Sharing the kinetic energy among the terms of the potential 2r + 10r³ + r⁶

In the continuum in three dimensions, H = −∇² + V(r) (ħ = 1, mass ½), with V(r) = 2r + 10r³ + r⁶. Bound the lowest level E for ℓ = 0, ℓ = 2 and ℓ = 4 by splitting H into three one-term problems. Errors, in brackets, are relative to the kinetic energy.

Bounds are rounded outwards (lower ones down, upper ones up), and the scaled levels ε are rounded down. Errors come from the printed numbers.

Give each term a share x of T = −∇². The lowest level of a sum is at least the sum of the lowest levels, which by scaling are 2^(2/3) x^(1/3) ε for 2r, 10^(2/5) x^(3/5) ε for 10r³ and x^(3/4) ε for r⁶. Each ε is the level for coefficients of unit size. It depends on λ, where the centrifugal term is (λ² − ¼)/r². Validated node counts bound ε from below. The best shares make ⟨T⟩ equal in the pieces' own ground states. Next, λ²/r² can have its own shares y, so that a piece's kinetic part is proportional to x(−d²/dr² − 1/(4r²)) + yλ²/r², and its own λ is λ√(y/x). The best y make the pieces agree on ⟨1/r²⟩ too. Moments are uncertified, as is a piece's slack, which is its energy in the true state minus its lowest level. Errors are measured from the middle of the true level's interval.

For ℓ = 0, λ = 0.5, and the true level has 10.10410 < E < 10.10411, ⟨T⟩ ≈ 5.72 and ⟨1/r²⟩ ≈ 7.23. With ε = 2.3381, 3.45056 and 4.33859, equal shares give 2.5734 + 4.4835 + 1.9033, or E ≥ 8.96 (20%), and ⟨T⟩ ≈ 2.57, 8.07 and 4.28. Shares 0.101, 0.793 and 0.106 give 1.7285 + 7.5414 + 0.8060, or E ≥ 10.075 (0.51%), with ⟨T⟩ ≈ 5.70, 5.71 and 5.70, and ⟨1/r²⟩ ≈ 8.23, 7.19 and 6.48. With both kinds of share:
term | x | y | own λ | ε | level | ⟨1/r²⟩ | share of slack
2r | 0.088 | 0.13 | 0.60772 | 2.4578 | 1.73538 | 7.25 | 46%
10r³ | 0.792 | 0.7828 | 0.49709 | 3.44296 | 7.51912 | 7.23 | 3%
r⁶ | 0.12 | 0.0872 | 0.42622 | 4.06827 | 0.82946 | 7.23 | 51%
This sums to E ≥ 10.083 (0.37%), so y removes 27% of the error. The radial function exp(−½(r/b)²) has ⟨H⟩ ≈ 1.5/b² + 2.25676b + 22.5676b³ + 13.125b⁶. At b = 0.51 that is 5.7670 + 1.1509 + 2.9936 + 0.2310, so E ≤ 10.143 (0.68%). The radial function exp(−½(r/b)^2.2) has ⟨H⟩ ≈ 1.75163/b² + 2.10446b + 17.7431b³ + 7.5671b⁶. At b = 0.553 that is 5.72786 + 1.16377 + 3.00058 + 0.21641, so E ≤ 10.1087 (0.080%).

For ℓ = 2, λ = 2.5, and the true level has 25.87051 < E < 25.87052, ⟨T⟩ ≈ 15.4 and ⟨1/r²⟩ ≈ 1.70. With ε = 4.24818, 9.14901 and 13.3541, equal shares give 4.68 + 11.89 + 5.86, or E ≥ 22.4 (23%), and ⟨T⟩ ≈ 4.68, 21.4 and 13.2. Shares 0.056, 0.763 and 0.181 give 2.5800 + 19.5384 + 3.7057, or E ≥ 25.824 (0.30%), with ⟨T⟩ ≈ 15.4, 15.4 and 15.4, and ⟨1/r²⟩ ≈ 1.82, 1.71 and 1.60. With both kinds of share:
term | x | y | own λ | ε | level | ⟨1/r²⟩
2r | 0.038 | 0.0643 | 3.2520 | 4.85811 | 2.5927 | 1.70
10r³ | 0.742 | 0.7727 | 2.5512 | 9.30521 | 19.5420 | 1.69
r⁶ | 0.22 | 0.163 | 2.1519 | 11.5732 | 3.7177 | 1.70
This sums to E ≥ 25.852 (0.12%), so y removes 60% of the error. The radial function r² exp(−½(r/b)^2.3) has ⟨H⟩ ≈ 4.760358/b² + 3.116087b + 45.34269b³ + 32.189b⁶. At b = 0.556 that is 15.39891 + 1.73254 + 7.79348 + 0.95095, so E ≤ 25.8759 (0.035%).

For ℓ = 4, λ = 4.5, and the true level has 43.83812 < E < 43.83813, ⟨T⟩ ≈ 26.8 and ⟨1/r²⟩ ≈ 1.05. With ε = 5.79442, 15.5358 and 25.0415, equal shares give 6.38 + 20.19 + 10.99, or E ≥ 37.5 (24%), and ⟨T⟩ ≈ 6.38, 36.3 and 24.7. Shares 0.0388, 0.7182 and 0.243 give 3.1139 + 31.9949 + 8.6669, or E ≥ 43.775 (0.24%), with ⟨T⟩ ≈ 26.8, 26.7 and 26.7, and ⟨1/r²⟩ ≈ 1.11, 1.06 and 1.02. With both kinds of share:
term | x | y | own λ | ε | level | ⟨1/r²⟩
2r | 0.024 | 0.0428 | 6.0094 | 6.83468 | 3.1295 | 1.05
10r³ | 0.666 | 0.7282 | 4.7054 | 16.2212 | 31.9277 | 1.05
r⁶ | 0.31 | 0.229 | 3.8677 | 21.0942 | 8.7636 | 1.05
This sums to E ≥ 43.820 (0.068%), so y removes 71% of the error. The radial function r⁴ exp(−½(r/b)^2.4) has ⟨H⟩ ≈ 8.680035/b² + 3.67248b + 69.2646b³ + 64.4258b⁶. At b = 0.569 that is 26.81001 + 2.08964 + 12.75993 + 2.18642, so E ≤ 43.8460 (0.029%).